Rydberg blockade on a 16-site patch of the kagome lattice, at detuning Δ = 3

16 atoms sit on a triangular grid of spacing 1 (dots are empty):
   .   .   1   .   .
 2   3   4   5   6   7
   .   8   .   9   .
 .  10  11  12  13   .
   .   .  14   .   .
 .   .  15  16   .   .
A radius of 2.3 blockades 62 pairs. No such pair may be doubly excited. In units of half the Rabi frequency, H = −Σ σˣᵢ − Δk on the allowed configurations, where k counts excited atoms and Δ = 3. Bound the lowest energy E₀.

Bounds, including those on Hψ/ψ, ⟨k⟩ and the cliques' levels, are rounded outwards (lower ones down, upper ones up). Widths come from the printed bounds.

Keeping the blockade only inside the cliques {1}, {2,3,4,8,10}, {5,6,7,9,13}, {11,12,14,15,16} enlarges the space, which can only lower the energy. Each clique is then a superatom whose drive grows as √size, with lowest level −(3 + √(9 + 4×5))/2 > −4.193 and −(3 + √(9 + 4×1))/2 > −3.303, so E₀ ≥ −3×4.193 − 3.303 = −15.882.

Off-diagonal elements are ≤ 0, so E₀ ≥ min Hψ/ψ for any ψ > 0 (Barta). The N(k) configurations with k excitations leave at most F(k) atoms free to be excited. Take ψ = 0.85ᵏ. Then Hψ/ψ (last column) is lowest for an excited set that leaves the most free:
k | N | such a set | its free atoms | F | −k/0.85 − 3k − 0.85F ≥
0 | 1 | {} | {1…16} | 16 | −13.6
1 | 16 | {2} | {1,5,6,7,9,11…16} | 11 | −13.53
2 | 58 | {1,2} | {7,11…16} | 7 | −14.31
3 | 54 | {1,2,7} | {11,12,14,15,16} | 5 | −16.78
4 | 7 | {1,2,7,11} | {} | 0 | −16.71
So this ψ gives E₀ ≥ −16.78. From above, ψ = 4.6ᵏ weights the rows by N×21.16ᵏ, mostly k = 2 (1.34%), k = 3 (26.35%) and k = 4 (72.29%). The unrounded weights give ⟨k⟩ ≥ 3.70917, so E₀ ≤ −(3 + 2/4.6)⟨k⟩ ≤ −12.74.

Now let ψ be any function of k. Barta gives E₀ ≥ −16.23 if every ratio r(k) = ψ(k+1)/ψ(k) has F(k)r(k) ≤ 16.23 − 3k − k/r(k−1). Rounding each down:
  r(0) = 16.23/16 → 1.014
  r(1) = (16.23 − 3 − 1/1.014)/11 → 1.113
  r(2) = (16.23 − 6 − 2/1.113)/7 → 1.204
  r(3) = (16.23 − 9 − 3/1.204)/5 → 0.947
and finally 16.23 − 12 − 4/0.947 ≈ 0.0061 ≥ 0. This is a tridiagonal eigenproblem with squared off-diagonals (k+1)F(k) = 16, 22, 21, 20. Rayleigh's upper bound replaces F(k) by its mean (k+1)N(k+1)/N(k), giving 16, 2²×58/16 ≈ 14.5, 3²×54/58 ≈ 8.38, 4²×7/54 ≈ 2.07.

Or each excited atom brings its own factor:
atoms | neighbours | factor | true occupation ≈
2, 7 | 2: {3,4,8,10} | 1.93 | 0.88
15, 16 | 15: {10,11,12,14,16} | 1.04 | 0.18
1 | 1: {3,4,5,6,8,9} | 2.22 | 0.91
3, 6 | 3: {1,2,4,5,8,10,11} | 0.45 | 0.001
10, 13 | 10: {2,3,4,8,11,12,14,15} | 1.13 | 0.02
14 | 14: {8…13,15,16} | 0.75 | 0.14
4, 5 | 4: {1,2,3,5,6,8…12} | 0.25 | 0.001
8, 9 | 8: {1…5,9,10,11,12,14} | 0.38 | 0.0004
11, 12 | 11: {3,4,5,8,9,10,12…16} | 0.75 | 0.14
Of the 136 configurations, none is worse than the first of these three:
  {2,5,14} excited, none free: −9 − 1/1.93 − 1/0.25 − 1/0.75 ≥ −14.852
  {4,13,15} excited, none free: −9 − 1/0.25 − 1/1.13 − 1/1.04 ≥ −14.847
  none excited, all free: −2.22 − 2×1.93 − 2×0.45 − 2×0.25 − 2×0.38 − 2×1.13 − 3×0.75 − 2×1.04 ≥ −14.830
So E₀ ≥ −14.852, against −16.78 with one factor.

Barta's and Rayleigh's bounds, each optimized separately, with parameters counted after symmetry and widths relative to the 2.1597 that driving provably gains below −12:
  ψ(k), from the two tridiagonal eigenvalues (4 parameters): [−16.2253, −12.9020], 154%
  a factor per excited atom (9 parameters): [−14.8195, −14.1390], 32%
  × a function of k (12 parameters): [−14.5431, −14.1397], 19%
  × a factor per free atom (20 parameters): [−14.2334, −14.1582], 3.5%
  × pair factors at distance 2 in the blockade graph (44 parameters, 0.1 s): [−14.2211, −14.1585], 2.9%
  eigenvector (all 136 configurations): [−14.1598, −14.1597]

Eigenvectors also give E₀ ≥ −13.2947 at Δ = 2.75 and −15.0393 at 3.25. By concavity in Δ, the ground state's ⟨k⟩ lies between 4(14.1597 − 13.2947) = 3.46 and 4(15.0393 − 14.1597) = 3.5184. So a measurement finds one of the 7 maximum independent sets with probability ≥ ⟨k⟩ − 3 ≥ 0.46 (numerically 0.58).